Slowest relaxation of a stirred mixture of 3 species

N particles react by
2A ⇌ A + B, k = 1 forward, 1 back
2A ⇌ 2B, k = 1 forward, 1 back
A + B ⇌ A + C, k = 2 forward, 1 back
A + B ⇌ 2C, k = 4 forward, 1 back
A + C ⇌ B + C, k = 1 forward, 1 back
2B ⇌ B + C, k = 2 forward, 1 back
at rates k·nn′/N, or k·n(n − 1)/N for like reactants. Bound the master equation's least nonzero decay rate Δ, over all compositions, as N → ∞.

All bounds are rounded outwards (lower ones down, upper ones up). The percentage width comes from the printed bounds.

Write dp/dt = −Hp/N. Detailed balance holds at A:B:C = 1:1:2, so H is similar to a sum of positive terms hᵢⱼ, one for each pair of particles. Two particles: H = [[4,−1,0,−2,0,0], [−2,7,−1,0,0,−2], [0,−2,2,0,−1,0], [−2,0,0,6,−1,0], [0,0,−1,−4,2,0], [0,−4,0,0,0,2]] on AA,AB,AC,BB,BC,CC. So a pair term has norm at most 8.996.

Upper bounds. The fractions obey a′ = −3a² − 3ab − ac + 2b² + bc + c², b′ = 3a² − 7ab + 2ac − 4b² + c², c′ = 10ab − ac + 2b² − bc − 2c². Near an equilibrium, linear observables are eigenfunctions up to an error of order 1/√N, so each nonzero eigenvalue x of the linearized dynamics is at least Δ. Its matrix is minus the Jacobian. For example, by composition A:B:C,
1:1:2 has [[11,−3,−4], [−3,15,−6], [−8,−12,10]]/4, x(2x² − 18x + 39) = 0, so Δ ≤ (9 − √3)/2 ≤ 3.63398.

Lower bounds. H² sums products of pair terms that coincide (≥ 0), share one particle (T) or are disjoint (R ≥ 0). If T + tR ≥ κH for n particles and some fixed t, averaging over the n-subsets of N particles gives T + tR(n − 3)/(N − 3) ≥ κH(N − 2)/(n − 2). For large N the left side is at most H², so Δ ≥ κ/(n − 2). For n = 3, κ is the least generalized eigenvalue away from the zero mode. On the class of connected states on which H acts:
AAA,AAB,AAC,ABB,ABC,ACC,BBB,BBC,BCC,CCC: H = [[12,−2,0,−2,0,0,0,0,0,0], [−6,18,−2,−2,0,−2,−6,0,0,0], [0,−4,8,0,−2,0,0,−2,0,0], [−6,−2,0,20,−2,0,0,0,−2,0], [0,0,−4,−8,11,−2,0,−2,0,−6], [0,−8,0,0,−2,6,0,0,−2,0], [0,−2,0,0,0,0,18,−2,0,0], [0,0,−2,0,−1,0,−12,10,−2,0], [0,0,0,−8,0,−2,0,−4,6,0], [0,0,0,0,−4,0,0,0,0,6]], T = [[102,−34,2,−40,2,2,12,0,4,0], [−102,232,−34,−46,10,−30,−156,12,6,0], [12,−68,48,20,−21,6,48,−12,0,6], [−120,−46,10,282,−45,12,0,10,−34,12], [24,40,−42,−180,98,−16,12,−30,18,−48], [24,−120,12,48,−16,34,48,8,−16,0], [12,−52,8,0,1,4,228,−40,4,0], [0,24,−12,20,−15,4,−240,76,−16,6], [48,24,0,−136,18,−16,48,−32,34,0], [0,0,8,32,−32,0,0,8,0,24]], κ = 1.209
So Δ ≥ 1.20.

Lower bounds on Δ as n grows. Knabe's version uses only the n-particle gap ε and the pair term's norm, and the other columns are κ/(n − 2):
n | largest matrix | gap ε of H ≥ | Knabe (ε − 8.996)/(n − 2) | t = 0 | t = 1 | t = 100 | seconds
3 | 10 | 3.494 | none | 1.20 | 1.20 | 1.20 | 0.02
4 | 15 | 7.571 | none | 1.73 | 2.43 | 3.616 | 0.02
5 | 21 | 13.02 | 1.34 | 2.03 | 3.15 | 3.6267 | 0.03
7 | 36 | 21.24 | 2.4488 | 2.36 | 3.42 | 3.6305 | 0.03
10 | 66 | 32.21 | 2.90 | 2.53 | 3.50 | 3.6320 | 0.04
15 | 136 | 50.42 | 3.18 | 2.62 | 3.554 | 3.6328 | 0.08
25 | 351 | 86.79 | 3.38 | 2.68 | 3.588 | 3.63334 | 0.7

So 3.63334 ≤ Δ ≤ 3.63398, a width of 0.018% of the upper bound. A worst state (uncertified) at n = 25, t = 100 has mean composition 27:25:48%, against 25:25:50% for the best equilibrium above.